Bounds from closed walks for the Hubbard model on a two-dimensional net with four-rings, hexagons and three sites per cell at n = 1

Spin-½ electrons move on an infinite two-dimensional lattice with sites A, B and C in each cell. Each cell's bonds, with the far end's cell offset in brackets, are of two types:
  α: A–B, A–C, A–B(1,0), A–C(1,0)
  β: A–A(1,1)
Coordination numbers are 6 for A, and 2 for B and C.

  H = −Σ_bonds t T_ij + Σ_sites U d_i,

with T_ij = Σ_σ (c†_iσ c_jσ + h.c.), n_i = n_i↑ + n_i↓ and d_i = n_i↑ n_i↓. Here t = 1 and U = 10. There is n = 1 electron per site, and e is the ground-state energy per site. What do closed walks prove about e and ⟨d⟩?

Bounds are rounded outwards (lower ones down, upper ones up). Gaps come from the printed bounds, as does the percentage after “at least”, which is rounded down.

The Langer–Mattis bound. The lattice is bipartite, so averaging over particle–hole conjugation makes every ⟨n_iσ⟩ = ½. Then b_iσ = (2n_i,−σ − 1)c_iσ has {b, b†} = 1 and ⟨{c, b†}⟩ = 0, so c and b obey Pauli's principle as two orbitals would. Since d = (c†b + b†c)/4 + n_σ/2, H is quadratic in them apart from U/4 per site, and a level ε of the hopping matrix gives the block [[ε, 1.25], [1.25, 0]] for each spin. Filling the negative levels gives
  e ≥ 2.5 − avg √(ε² + 6.25),
where avg is the mean over that matrix's spectrum. The Fermi sea in a staggered magnetic field ±Δ has ⟨d_i⟩ = ¼ − m_i², m_i being its staggered shift of ⟨n_i↑⟩. With |U|m² ≥ 2Δm − Δ²/|U|,
  e ≤ 2.5 + Δ²/10 − avg √(ε² + Δ²).

At wave vector k the levels solve ε³ + (2 cos(k₁ + k₂))ε² − (4 + 4 cos k₁)ε = 0. Let w count the walks of j steps to each site. Then Σw², averaged over the start, is M_2j = avg ε^2j.
  From A, by j:
    1: 1 on A(−1,−1), B, C, B(1,0), C(1,0), A(1,1). Σw² = 6.
    2: 6 on A; 2 on A(−1,0), A(1,0); 1 on A(−2,−2), B(−1,−1), C(−1,−1), B(0,−1), C(0,−1), B(1,1), C(1,1), B(2,1), C(2,1), A(2,2). Σw² = 54.
    3: 11 on A(−1,−1), A(1,1); 8 on 4 sites; 4 on 4 sites; 2 on 4 sites; 1 on 10 sites. Σw² = 588.
    4: 54 on A; 28 on A(−1,0), A(1,0); 16 on A(−2,−2), A(2,2); 15 on 8 sites; 6 on 4 sites; 4 on 10 sites; 1 on 10 sites. Σw² = 7110.
    5: 130 on A(−1,−1), A(1,1); 82 on 4 sites; 72 on 4 sites; 32 on 4 sites; 22 on 8 sites; 21 on A(−3,−3), A(3,3); 12 on 4 sites; 8 on 4 sites; 6 on 8 sites; 4 on 4 sites; 1 on 10 sites. Σw² = 91476.
  From B (and likewise C), by j:
    1: 1 on A(−1,0), A. Σw² = 2.
    2: 2 on B, C; 1 on A(−2,−1), A(−1,−1), B(−1,0), C(−1,0), A(0,1), B(1,0), C(1,0), A(1,1). Σw² = 16.
    3: 8 on A(−1,0), A; 2 on A(−2,0), B(−1,−1), C(−1,−1), A(1,0), B(1,1), C(1,1); 1 on A(−3,−2), A(−2,−2), B(−2,−1), C(−2,−1), B(0,−1), C(0,−1), B(0,1), C(0,1), A(1,2), B(2,1), C(2,1), A(2,2). Σw² = 164.
    4: 16 on B, C; 15 on 4 sites; 10 on 4 sites; 4 on 4 sites; 2 on 8 sites; 1 on 12 sites. Σw² = 1920.
    5: 82 on A(−1,0), A; 32 on A(−2,0), A(1,0); 30 on 4 sites; 22 on 4 sites; 19 on 8 sites; 6 on 4 sites; 4 on 10 sites; 2 on 4 sites; 1 on 12 sites. Σw² = 24252.
    6: 202 on 4 sites; 164 on B, C; 114 on 4 sites; 84 on 4 sites; 44 on 4 sites; 36 on 4 sites; 29 on 4 sites; 28 on 8 sites; 12 on 4 sites; 8 on 4 sites; 6 on 8 sites; 4 on 4 sites; 2 on 4 sites; 1 on 12 sites. Σw² = 320992.
Carried on to j = 6, this gives M_2 = (6 + 2 × 2)/3 = 10/3, M_4 = (54 + 2 × 16)/3 = 86/3, M_6 = (588 + 2 × 164)/3 = 916/3, M_8 = (7110 + 2 × 1920)/3 = 3650, M_10 = 46660 and M_12 = 1866620/3.

In x = ε², the square root has negative even derivatives and positive odd ones. So Gauss's quadrature overestimates its mean, and Radau's, with an extra node at x = 0, underestimates it.
  One Gauss node, at M_2: e ≥ 2.5 − √(10/3 + 6.25) ≥ −0.5957.
  One Radau node, at M_4/M_2 = 8.6 with weight M_2²/M_4 = 50/129, and Δ = 4.7: 2.5 + 2.209 − (79/129) × 4.7 − (50/129)√(8.6 + 22.09) gives e ≤ −0.3165.
More nodes are zeros of the orthogonal polynomials P_(j+1) = εP_j − a_j P_(j−1), with a_j = 10/3, 79/15, 1323/395, 190495/34839, ≈2.6559, ≈5.5804. Numbers marked ≈ are rounded from exact fractions, which the later steps use. An equation with ≈ has rounded coefficients, and the nodes solve the exact one. Each sum is of weight × square root, and its bound is certified from unrounded values.
  Gauss, to M_6: 79x² − 944x + 882 = 0 at 1.02168 and 10.92769; 0.76664 × 2.69661 + 0.23336 × 4.14460 ≈ 3.03451, so e ≥ −0.5346.
  Radau, to M_8, Δ = 4.7: 441x² − 7681x + 25661 = 0 at 4.50721 and 12.91002; 0.49490 × 4.70000 + 0.37934 × 5.15725 + 0.12576 × 5.91608 ≈ 5.02639, so e ≤ −0.3173.
  Gauss, to M_10: x³ − 20.073x² + 89.924x − 29.652 ≈ 0 at 0.35781, 6.07568 and 13.63963; 0.60333 × 2.57057 + 0.30315 × 3.51079 + 0.09352 × 4.45978 ≈ 3.03228, so e ≥ −0.5323.
  Radau, to M_12, Δ = 4.7: x³ − 25.654x² + 187.12x − 354.37 ≈ 0 at 2.949042, 8.400964 and 14.303562; 0.453490 × 4.700000 + 0.301363 × 5.003903 + 0.179899 × 5.521862 + 0.065248 × 6.032708 ≈ 5.026394, so e ≤ −0.3173.
Walks of 16, 24 or 32 steps give −0.5322 ≤ e ≤ −0.3173, in <0.1 s. By Radau's rule the lower formula is at most −0.5321.

Anderson's bound instead spreads one cell of H − μN over equivalent terms of an operator h on the sites A00 B00 A10 B10 C10 A11, numbered from 1, and takes its lowest level over all particle numbers. Sites are named by position, so B10 is site B of cell (1,0). The best weights, at μ = 5, round to
  h = −0.67 T_12 − 2.4(T_14 + T_15)/2 − 0.93(T_34 + T_35)/2 − T_16 + 9.44 d_1 − 0.35 d_3 + 0.91 d_6 + 1.23 d_2 + 18.77(d_4 + d_5)/2 − 4.72 n_1 + 0.17 n_3 − 0.45 n_6 − 0.62 n_2 − 9.38(n_4 + n_5)/2.
With 0, 1, 2, … electrons the lowest levels are about 0.00, −6.56, −11.78, −15.39, −16.21, −16.683, −16.685, −16.692, −16.22, −15.40, −11.79, −6.56, 0.00. The proved minimum gives e ≥ [−16.6925 + 5 × 3]/3 ≥ −0.5642. A separate certificate, not shown, has less rounded coefficients, and its own minimum over all particle numbers gives −0.5619.
Below, U varies, and the best bounds' gap is relative to |upper bound|.
U | Langer–Mattis | cluster | upper bound | gap
2.5 | −0.9974 | −1.2368 | −0.8485 | 18%
5 | −0.7854 | −0.9289 | −0.5641 | 39%
10 | −0.5322 | −0.5619 | −0.3173 | 68%
20 | −0.3095 | −0.2907 | −0.1644 | 77%
40 | −0.1633 | −0.1445 | −0.0830 | 74%
The cluster is better at U = 20 and 40. At large U the two formulas tend to −(20/3)/|U| and −(10/3)/|U|.

At U = 10, a matrix-product state of bond dimension 120 on independent strips improves the upper bound to −0.3343, so at least 7% of the gap between the two 32-step bounds lies on the upper side. Thus −0.5322 ≤ e ≤ −0.3343. The lower bound comes from walks of 32 steps, by a separate certificate that is not shown. Since e is concave in U with slope ⟨d⟩, the chord to U = 40 gives ⟨d⟩ ≥ (−0.1445 + 0.3343)/30 ≥ 0.006, and that to U = 2.5 gives ⟨d⟩ ≤ (−0.3343 + 0.9974)/7.5 ≤ 0.089. Uncertified, the lower formula's slope is 0.036, and the best trial state has 0.030.